At which order in the interaction does each density-matrix bound fail? HSC⁺, (8e, 8o)

The model geometry is Cs, with these bond lengths in Å: C–S 1.60; S–H 1.42. Angle: H–S–C 69°. H is the Coulomb Hamiltonian of 8 electrons in the 8 active orbitals of a ¹A′ CASSCF/cc-pVDZ solution, with 7 inner orbitals (6 a′, 1 a″) kept full. The orbitals listed are the canonical Hartree–Fock orbitals of this H. This finite model is defined by its integrals in double precision, and its lower bounds say nothing about the continuum.

Orbitals (Cs labels; main atomic weights):
1 (a′): σ(C–S); C 2s 50%, S 3p 42%
2 (a′): σ(S–H); S 3p 52%, H 1s 30%
3 (a′): on C; C 2p 55%, C 2s 28%
4 (a″): π(C–S); S 3p 73%, C 2p 26%
5 (a″): π*(C–S); C 2p 72%, S 3p 26%
6 (a′): in-plane π*(C–S); C 2p 85%, S 3p 13%
7 (a′): σ*(S–H); H 1s 45%, S 3p 37%
8 (a′): σ*(C–S); S 3p 34%, C 2p 26%, S 3s 13%

The determinant Φ with occupations |22220000⟩ lies at −435.5213 hartree. E is H's lowest singlet eigenvalue, in millihartree (mEh) from there, and −E will be called the correlation energy. Now let F be Φ's Fock operator and H(λ) = F + λ(H − F), with integrals again in double precision. E(λ) is its lowest singlet eigenvalue minus ⟨Φ|H(λ)|Φ⟩. How do the lower bounds on E(λ)/λ² depend on λ?

Energy bounds are rounded outwards (lower ones down, upper ones up). The gaps and percentages that follow come from the printed numbers.

⟨H⟩ is linear in the one- and two-electron density matrices (the moments), so its minimum under conditions that every state obeys is a lower bound, here certified in interval arithmetic. The minimizing moments are called the optimum. With annihilators a, occupations n = a†a and their total N, ⟨B†B⟩ ≥ 0 for any linear combination B of monomials aa (D), a†a† (Q) or a†a (G). For aaa (T1) or a†aa (T2), the three-electron terms cancel in ⟨B†B + BB†⟩ ≥ 0. The moments are spin-invariant, and obey the sum rules ⟨X(N − 8)⟩ = ⟨XS_z⟩ = 0 for X = 1 or a†a.

The orbital energies are −1114, −897, −774, −757, −172, −162, −15, 224 mEh. As λ → 0, E/λ² tends to the MP2 energy. In it, moving electrons i,j → a,b gives −c(x² + y² − xy)/Δ, with the repulsion integrals x = (i,a|j,b) and y = (i,b|j,a), the rise Δ in orbital energies, and c = 1, 2 or 4 orderings of the indices. The largest terms are:
4,4 → 5,5: (4,5|4,5) = 110, so −110²/1170 = −10.3
2,4 → 5,6: (2,5|4,6) = −7 and (2,6|4,5) = −60, so −4×(7² + 60² − 7×60)/1320 = −9.8
3,4 → 5,8: (3,5|4,8) = −4 and (3,8|4,5) = −63, so −4×(4² + 63² − 4×63)/1583 = −9.4
2,2 → 7,7: (2,7|2,7) = 120, so −120²/1764 = −8.2
1,4 → 5,8: (1,5|4,8) = −1 and (1,8|4,5) = −55, so −4×(1² + 55² − 1×55)/1923 = −6.2
2,3 → 6,8: (2,6|3,8) = 42 and (2,8|3,6) = −4, so −4×(42² + 4² + 42×4)/1733 = −4.5
1,2 → 6,7: (1,6|2,7) = −22 and (1,7|2,6) = 22, so −4×(22² + 22² + 22×22)/1834 = −3.2
From unrounded integrals, all terms add up to −87.92 (uncertified).

Bounds on E/λ², from above by the numerically exact full-CI state Ψ, with each gap as a share of that correlation energy. Pauli caps each spin orbital at one electron, and – was not solved. At λ = 2, the lowest state is no longer one that resembles Φ.
λ | weight of Φ | upper | D+Pauli | DQ | DG | DQG | DQG+T1 | DQG+T1+T2
1/32 | 0.99995 | −88.27 | −29148 (32921%) | −472 (435%) | −110.4 (25%) | −101.34 (15%) | −91.67 (3.9%) | –
1/16 | 0.99978 | −88.64 | −15338 (17204%) | −474 (435%) | −111.1 (25%) | −101.93 (15%) | −92.06 (3.9%) | –
1/8 | 0.9991 | −89.4535 | −8484 (9384%) | −480 (437%) | −112.6 (26%) | −103.22 (15%) | −92.92 (3.9%) | −89.4575 (0.0045%)
1/4 | 0.9962 | −91.3232 | −5057 (5437%) | −495 (442%) | −115.9 (27%) | −106.20 (16%) | −94.97 (4.0%) | −91.3431 (0.022%)
1/2 | 0.9829 | −96.1700 | −3267 (3297%) | −549 (471%) | −124.2 (29%) | −113.70 (18%) | −100.53 (4.5%) | −96.2867 (0.12%)
1 | 0.897 | −112.295 | −2394 (2032%) | −1322 (1077%) | −152.6 (36%) | −138.3 (23%) | −120.70 (7.5%) | −113.239 (0.84%)
2 | 0.000 | −283.25 | −1679 (493%) | −1515 (435%) | −318.7 (13%) | −309.7 (9.3%) | −291.89 (3.1%) | −285.36 (0.74%)
−1/2 | 0.9860 | −85.5993 | −5161 (5929%) | −467 (446%) | −104.73 (22%) | −97.97 (14%) | −89.80 (4.9%) | −85.6901 (0.11%)
−1 | 0.892 | −98.074 | −3117 (3078%) | −585 (496%) | −122.8 (25%) | −117.08 (19%) | −108.62 (11%) | −99.398 (1.4%)
seconds at λ = 1 | – | – | 0.1 | 0.1 | 0.2 | 0.2 | 0.5 | 4.1

If a gap in E goes as λᵖ, then doubling λ multiplies the gap in E/λ² by 2ᵖ⁻².
conditions | λ | p
D+Pauli | 1/32 to 1/16 | 2 + log₂(15249.36/29059.73) = 1.1
DQ | 1/32 to 1/16 | 2 + log₂(385.36/383.73) = 2.0
DG | 1/32 to 1/16 | 2 + log₂(22.46/22.13) = 2.0
DQG | 1/32 to 1/16 | 2 + log₂(13.29/13.07) = 2.0
DQG+T1 | 1/32 to 1/16 | 2 + log₂(3.42/3.40) = 2.0
DQG+T1+T2 | 1/8 to 1/4 | 2 + log₂(0.0199/0.0040) = 4.3
To judge by these couplings: D+Pauli fails already at first order; DQ, DG, DQG and DQG+T1 get the second-order (MP2) term wrong; DQG+T1+T2 has an error that falls much faster than λ².

An eigenvalue is the least value of a condition's mean square over B with coefficients of norm 1. These are uncertified, like the moments below (– if above −10⁻⁵).
λ | 1/8 | 1/4 | 1/2 | 1 | 2 | −1/2 | −1
G at the DQ optimum | −0.031 | −0.12 | −0.49 | −3.0 | −3.0 | −0.36 | −1.4
T1 at the DQG optimum | −0.00019 | −0.00083 | −0.0040 | −0.023 | −0.14 | −0.0020 | −0.0069
T2 at the DQG optimum | −0.00032 | −0.0014 | −0.0065 | −0.033 | −0.21 | −0.0027 | −0.012

At λ = 1/4, the DQ optimum violates G, for example on orbital 6 [in-plane π*(C–S)]. For B = a†₆↑a₆↓, B†B = (1−n₆↑)n₆↓ = n₆↓ − n₆↑n₆↓ has the rounded mean 0.000 in Ψ, but −0.005 in that optimum.

At λ = 1/4, the DQG optimum violates T1, for example on orbitals 1 [σ(C–S)], 3 [on C], 5 [π*(C–S)] and 6 [in-plane π*(C–S)]. Take B₁ = a₆↑a₅↑a₃↑ and B₂ = a₆↑a₅↑a₁↑ (braces are anticommutators).
rounded mean of | Ψ | DQG
{B₁†, B₁} = n₃↑n₅↑n₆↑ + (1−n₃↑)(1−n₅↑)(1−n₆↑) = 1 − n₃↑ − n₅↑ − n₆↑ + n₃↑n₅↑ + n₃↑n₆↑ + n₅↑n₆↑ | 0.00044 | 0.00024
{B₂†, B₂} = n₁↑n₅↑n₆↑ + (1−n₁↑)(1−n₅↑)(1−n₆↑) | 0.00035 | 0.00018
{B₁†, B₂} = [n₅↑n₆↑ − (1−n₅↑)(1−n₆↑)]a†₃↑a₁↑ = −(1 − n₅↑ − n₆↑)a†₃↑a₁↑ | 0.00026 | 0.00052
In the last column the cross term's size exceeds the Cauchy–Schwarz limit √(0.00024×0.00018) = 0.00021. For B = B₁ − B₂, ⟨B†B + BB†⟩ = 0.00024 + 0.00018 − 2×0.00052 = −0.00062, against 0.00027 in Ψ.

At λ = 1/4, the DQG optimum violates T2, for example on orbitals 2 [σ(S–H)], 4 [π(C–S)], 5 [π*(C–S)], 6 [in-plane π*(C–S)] and 7 [σ*(S–H)]. Take B₁ = a†₄↓a₇↑a₆↑ and B₂ = a†₅↓a₇↑a₂↑.
rounded mean of | Ψ | DQG
{B₁†, B₁} = (1−n₄↓)n₆↑n₇↑ + n₄↓(1−n₆↑)(1−n₇↑) = n₄↓ − n₄↓n₆↑ − n₄↓n₇↑ + n₆↑n₇↑ | 0.99737 | 0.99813
{B₂†, B₂} = n₂↑(1−n₅↓)n₇↑ + (1−n₂↑)n₅↓(1−n₇↑) | 0.00028 | −0.00001
{B₁†, B₂} = [n₇↑ + (1−n₇↑)]a†₅↓a†₆↑a₄↓a₂↑ = a†₅↓a†₆↑a₄↓a₂↑ | −0.01124 | −0.01612
The last column's −0.00001 for B₂ is already impossible, and the cross term makes it worse. For B = B₁ + 38B₂, ⟨B†B + BB†⟩ = 0.99813 − 1444×0.00001 − 76×0.01612 = −0.24143, against 0.54745 in Ψ.

At λ = 2, the DQ optimum violates G, for example on orbitals 4 [π(C–S)] and 5 [π*(C–S)]. For B = a†₄↑a₅↑, B†B = (1−n₄↑)n₅↑ = n₅↑ − n₄↑n₅↑ has the mean 0.365 in Ψ, but −1.000 in that optimum.

At λ = −1, the DG optimum violates Q, for example on orbitals 4 [π(C–S)] and 5 [π*(C–S)]. Take B₁ = a†₅↑a†₅↓, B₂ = a†₄↑a†₅↓ and B₃ = a†₄↑a†₄↓.
rounded mean of | Ψ | DG
B₁†B₁ = (1−n₅↑)(1−n₅↓) = 1 − n₅↑ − n₅↓ + n₅↑n₅↓ | 0.9256 | 0.9146
B₂†B₂ = (1−n₄↑)(1−n₅↓) = 1 − n₄↑ − n₅↓ + n₄↑n₅↓ | 0.0271 | 0.0318
B₃†B₃ = (1−n₄↑)(1−n₄↓) = 1 − n₄↑ − n₄↓ + n₄↑n₄↓ | 0.0195 | 0.0244
B₁†B₂ = −(1 − n₅↓)a†₄↑a₅↑ | −0.0810 | −0.0788
B₁†B₃ = a₅↓a₅↑a†₄↑a†₄↓ = a†₄↑a†₄↓a₅↓a₅↑ | 0.1148 | 0.1316
B₂†B₃ = −(1 − n₄↑)a†₄↓a₅↓ | −0.0194 | −0.0258
For B = B₁ − 4B₂ − 8B₃, the last column gives ⟨B†B⟩ = 0.9146 + 16×0.0318 + 64×0.0244 + 8×0.0788 − 16×0.1316 − 64×0.0258 = −0.1414, against 0.1768 in Ψ.

The DQ gap is 30 times the DG gap with repulsion (λ = 1), and 20 times it with attraction (λ = −1).